Random pinning in a harmonic diamond lattice: the zero-point energy

Atoms of mass 1 on the infinite diamond lattice have one displacement x each. A site has 4 neighbours. A bond costs ½K(x_i − x_j)², with K = 1, and each site has a tether x². Independently, with probability 1/2, each tether has its stiffness multiplied by 16.
Bound the quantum ground-state energy per atom, e, with ħ = 1.

Bounds and ranges, including those in percent, are rounded outwards (lower ends down, upper ends up). Gaps and other percentages come from the printed bounds.

Let ξ = 1 or 16 be the factor on a tether's stiffness, so that ξ_k = ⟨ξᵏ⟩ = 17/2, 257/2, 4097/2, 65537/2. With D the force-constant matrix in mass-weighted coordinates, e = ½ tr √D per atom. This is 1.206529 to 1.206530 if every ξ = 1, and 2.998840 to 2.998841 if every ξ = 16. It is jointly concave in the ξ's and, as a trace norm, jointly convex in their square roots. By Jensen's inequality, the uniform crystal with ξ = 17/2 gives e ≤ 2.289, and that with ξ = 25/4 = ⟨√ξ⟩² gives e ≥ 2.027. Raising one ξ lowers D^(−1/2), and with it the slope of e in any other, so e is also concave in the probability. Two pure domains thus give e ≥ 1/2 × 1.206529 + 1/2 × 2.998840 ≥ 2.102.

At most μ₀ = 1 mode per atom can have ω > 0. The moments μ_k = tr Dᵏ per atom are sums over closed walks on the atoms. Staying has the weight (4 + 2ξ)/m, and stepping along a bond −K/m. Using one tether j times brings a factor ξ_j:
μ₁ = 4 + 2ξ₁ = 21
μ₂ = 20 + 16ξ₁ + 4ξ₂ = 670
μ₃ = 112 + 120ξ₁ + 48ξ₂ + 8ξ₃ = 23688
μ₄ = 668 + 896ξ₁ + 448ξ₂ + 32ξ₁² + 128ξ₃ + 16ξ₄ = 854668

Now 2e sums ω over the modes, and μ_k sums ω²ᵏ. By Hölder's inequality, e ≤ ½√(μ₀μ₁) ≤ 2.2913 and e ≥ ½√(μ₁³/μ₂) ≥ 1.8589. Polynomials that are nonnegative for ω ≥ 0 and have no odd power beyond ω, summed over the modes, do better:
(ω − 2)²(ω − 6)²(ω² + 16ω + 76) = ω⁶ − 92ω⁴ + 3760ω² − 12288ω + 10944 ≥ 0, so 24576e ≤ 10944μ₀ + 3760μ₁ − 92μ₂ + μ₃, or e ≤ 2.1140.
ω(ω − 3)²(ω − 6)²(11ω³ + 198ω² + 1251ω + 2916) = 11ω⁸ − 1026ω⁶ + 33291ω⁴ − 539460ω² + 944784ω ≥ 0, so 1889568e ≥ 539460μ₁ − 33291μ₂ + 1026μ₃ − 11μ₄, or e ≥ 2.0778.

Such polynomials with n double roots need the moments up to μ_2n, and the best roots are Gauss nodes. The moments are exact, from an expansion in the fluctuations of ξ with the listed number of terms.
n | μ_2n/μ_(2n−1) | terms | e ≥ | e ≤ | gap/upper bound | seconds from n − 1 to n
2 | 36.1 | 26 | 2.0891 | 2.1084 | 0.92% | 0.001
3 | 36.3 | 94 | 2.1003 | 2.1066 | 0.30% | 0.002
4 | 36.4 | 320 | 2.10508 | 2.10564 | 0.027% | 0.002
5 | 36.5 | 1068 | 2.105416 | 2.105616 | 0.0095% | 0.004
6 | 36.6 | 3508 | 2.105577 | 2.105599 | 0.0010% | 0.01
7 | 36.7 | 11418 | 2.105589 | 2.105598 | 0.00043% | 0.04
In all, 2.105589 ≤ e ≤ 2.105598.

The random mixture lies 0.138% to 0.139% above two pure domains. At other probabilities, with n = 11:
probability | μ₁ | μ₂ | e ≥ | e ≤ | excess over domains
0.1 | 9 | 166 | 1.386841 | 1.386842 | 0.077% to 0.079%
0.25 | 13.5 | 355 | 1.656832 | 1.656833 | 0.134% to 0.135%
0.75 | 28.5 | 985 | 2.552909 | 2.552910 | 0.084% to 0.085%
0.9 | 33 | 1174 | 2.820629 | 2.820630 | 0.036% to 0.037%